Critical couplings of the finite-range well 1 + 4r⁴ in two dimensions, from Birman–Schwinger traces

In the continuum in two dimensions, H = −∇² − g v(r) (ħ = 1, mass ½), with v(r) = 1 + 4r⁴ for r < 1 and v = 0 beyond. Bound states with |m| = 1 appear at couplings g₁ < g₂ < …. Bound the first two from the sums Tₙ = Σⱼ gⱼ⁻ⁿ, then repeat for |m| = 2 and for |m| = 3.

Bounds are rounded outwards (lower ones down, upper ones up). Percentages come from the printed numbers.

At zero energy the radial function is r f, with f″ + 3f′/r = −g v f and f(0) = 1. It joins 1/r at r = 1 when the Jost function D(g) = f(1) + f′(1)/2 vanishes. In f = Σ(−g)ⁿfₙ, with f₀ = 1, the step from v fₙ to fₙ₊₁ turns r^p into r^(p+2)/((p + 2)(p + 4)). With D = Σ(−g)ⁿdₙ, so that dₙ₊₁ = ∫₀¹ r v fₙ dr/2:

v f₀ = 1 + 4r⁴
f₁ = r²/8 + r⁶/12
d₁ = 1/4 + 1/3 = 7/12 ≈ 0.5833333
v f₁ = r²/8 + 7r⁶/12 + r¹⁰/3
f₂ = r⁴/192 + 7r⁸/960 + r¹²/504
d₂ = 1/64 + 7/192 + 1/72 = 19/288 ≈ 0.06597222
v f₂ = r⁴/192 + 9r⁸/320 + 157r¹²/5040 + r¹⁶/126
f₃ = r⁶/9216 + 3r¹⁰/12800 + 157r¹⁴/1128960 + r¹⁸/45360
d₃ = 1/2304 + 9/6400 + 157/141120 + 1/4536 = 40303/12700800 ≈ 0.003173265
d₄ = 29461/348364800, d₅ ≈ 1.432511×10⁻⁶

Decimals are shown rounded, and later steps use unrounded values. D is the determinant Π(1 − g/gⱼ) of a positive kernel, so T₁ = d₁, T₂ = d₁T₁ − 2d₂, and so on by Newton's identities:

T₂ = 49/144 − 19/144 = 5/24 ≈ 0.2083333
T₃ = 35/288 − 133/3456 + 40303/4233600 = 7257/78400 ≈ 0.09256378
T₄ = 2419/44800 − 95/6912 + 40303/21772800 − 29461/87091200 = 404143/9676800 ≈ 0.04176412
T₅ ≈ 0.01887469

Positivity means Tₙ^(−1/n) < g₁ < Tₙ₋₁/Tₙ. By Bonferroni's inequalities, the first zero of D cut off at order n is a lower bound for odd n and an upper one for even n. A validated node count gives 2.21221204 < g₁ < 2.21221205, and brackets give each printed bound's relative error, from the middle of that interval.

n | Tₙ^(−1/n) | Tₙ₋₁/Tₙ | zero at order n
1 | 1.71 (23%) | none | 1.71 (23%)
2 | 2.190 (1.0%) | 2.80 (27%) | 2.33 (5.3%)
3 | 2.2106 (0.073%) | 2.251 (1.8%) | 2.2064 (0.26%)
4 | 2.21207 (0.0064%) | 2.2164 (0.19%) | 2.21244 (0.010%)
5 | 2.212198 (0.00063%) | 2.21271 (0.023%) | 2.2122062 (0.00026%)

Four traces also define a 2×2 Ritz problem, (T₁ − gT₂)(T₃ − gT₄) = (T₂ − gT₃)², or g² − 38.23863g + 79.76173 = 0. Its roots G₁ ≈ 2.2141 and G₂ ≈ 36.025 give g₁ ≤ 2.2141, 2.2 times closer than T₃/T₄, and g₂ ≤ 36.1. Taking G₂⁻⁴ ≈ 5.94×10⁻⁷ out of T₄ raises that trace's bound from 2.212071 to g₁ ≥ 2.212079, which removes 5.7% of its error. Taking G₁⁻² ≈ 0.20399 out of T₂ gives g₂ ≥ 15.1, which is 14% below the node count's g₂ ≈ 17.646.

For |m| = 2, the divisor is (p + 2)(p + 6) and D = f(1) + f′(1)/4:
v f₀ = 1 + 4r⁴
f₁ = r²/12 + r⁶/15
d₁ = 1/8 + 1/6 = 7/24 ≈ 0.2916667
v f₁ = r²/12 + 2r⁶/5 + 4r¹⁰/15
f₂ = r⁴/384 + r⁸/240 + r¹²/720
d₂ = 1/192 + 1/80 + 1/180 = 67/2880 ≈ 0.02326389
v f₂ = r⁴/384 + 7r⁸/480 + 13r¹²/720 + r¹⁶/180
f₃ = r⁶/23040 + r¹⁰/9600 + 13r¹⁴/181440 + r¹⁸/71280
d₃ = 1/9216 + 7/19200 + 13/40320 + 1/12960 = 12667/14515200 ≈ 0.0008726714
d₄ = 20929/1094860800
T₂ = 49/576 − 67/1440 = 37/960 ≈ 0.03854167
T₃ = 259/23040 − 469/69120 + 12667/4838400 = 3803/537600 ≈ 0.007074033
T₄ = 3803/1843200 − 2479/2764800 + 12667/49766400 − 20929/273715200 = 71/52800 ≈ 0.001344697
Then g² − 66.98231g + 323.7111 = 0, so 5.2221 ≤ g₁ ≤ 5.244 and, from T₂, 21.4 ≤ g₂ ≤ 61.8.

For |m| = 3, the divisor is (p + 2)(p + 8) and D = f(1) + f′(1)/6:
v f₀ = 1 + 4r⁴
f₁ = r²/16 + r⁶/18
d₁ = 1/12 + 1/9 = 7/36 ≈ 0.1944444
v f₁ = r²/16 + 11r⁶/36 + 2r¹⁰/9
f₂ = r⁴/640 + 11r⁸/4032 + r¹²/972
d₂ = 1/384 + 11/1728 + 1/324 = 125/10368 ≈ 0.01205633
v f₂ = r⁴/640 + 181r⁸/20160 + 325r¹²/27216 + r¹⁶/243
f₃ = r⁶/46080 + 181r¹⁰/3225600 + 65r¹⁴/1524096 + r¹⁸/104976
d₃ = 1/23040 + 181/1209600 + 325/2286144 + 1/26244 ≈ 0.0003733037
d₄ ≈ 6.985021×10⁻⁶
T₂ = 49/1296 − 125/5184 = 71/5184 ≈ 0.01369599
T₃ = 497/186624 − 875/373248 + 1536167/1371686400 = 493373/342921600 ≈ 0.001438734
T₄ ≈ 0.0002797539 − 0.0001651233 + 0.0000725868 − 0.0000279401 ≈ 0.0001592773
Then g² − 101.0339g + 826.6400 = 0, so 8.9016 ≤ g₁ ≤ 8.980 and, from T₂, 27.7 ≤ g₂ ≤ 92.1.

In these two cases node counts give g₁ ≈ 5.2242 and 8.9107, and g₂ ≈ 26.430 and 35.603, so g₂/g₁ goes from 7.98 to 5.06 and 4.00. Bargmann's 1/T₁ now falls short of g₁ by 34% and 42%, and T₂^(−1/2) by 2.5% and 4.1%. Since 8.980 < 15.1, the first |m| = 3 level binds before the second |m| = 1 level.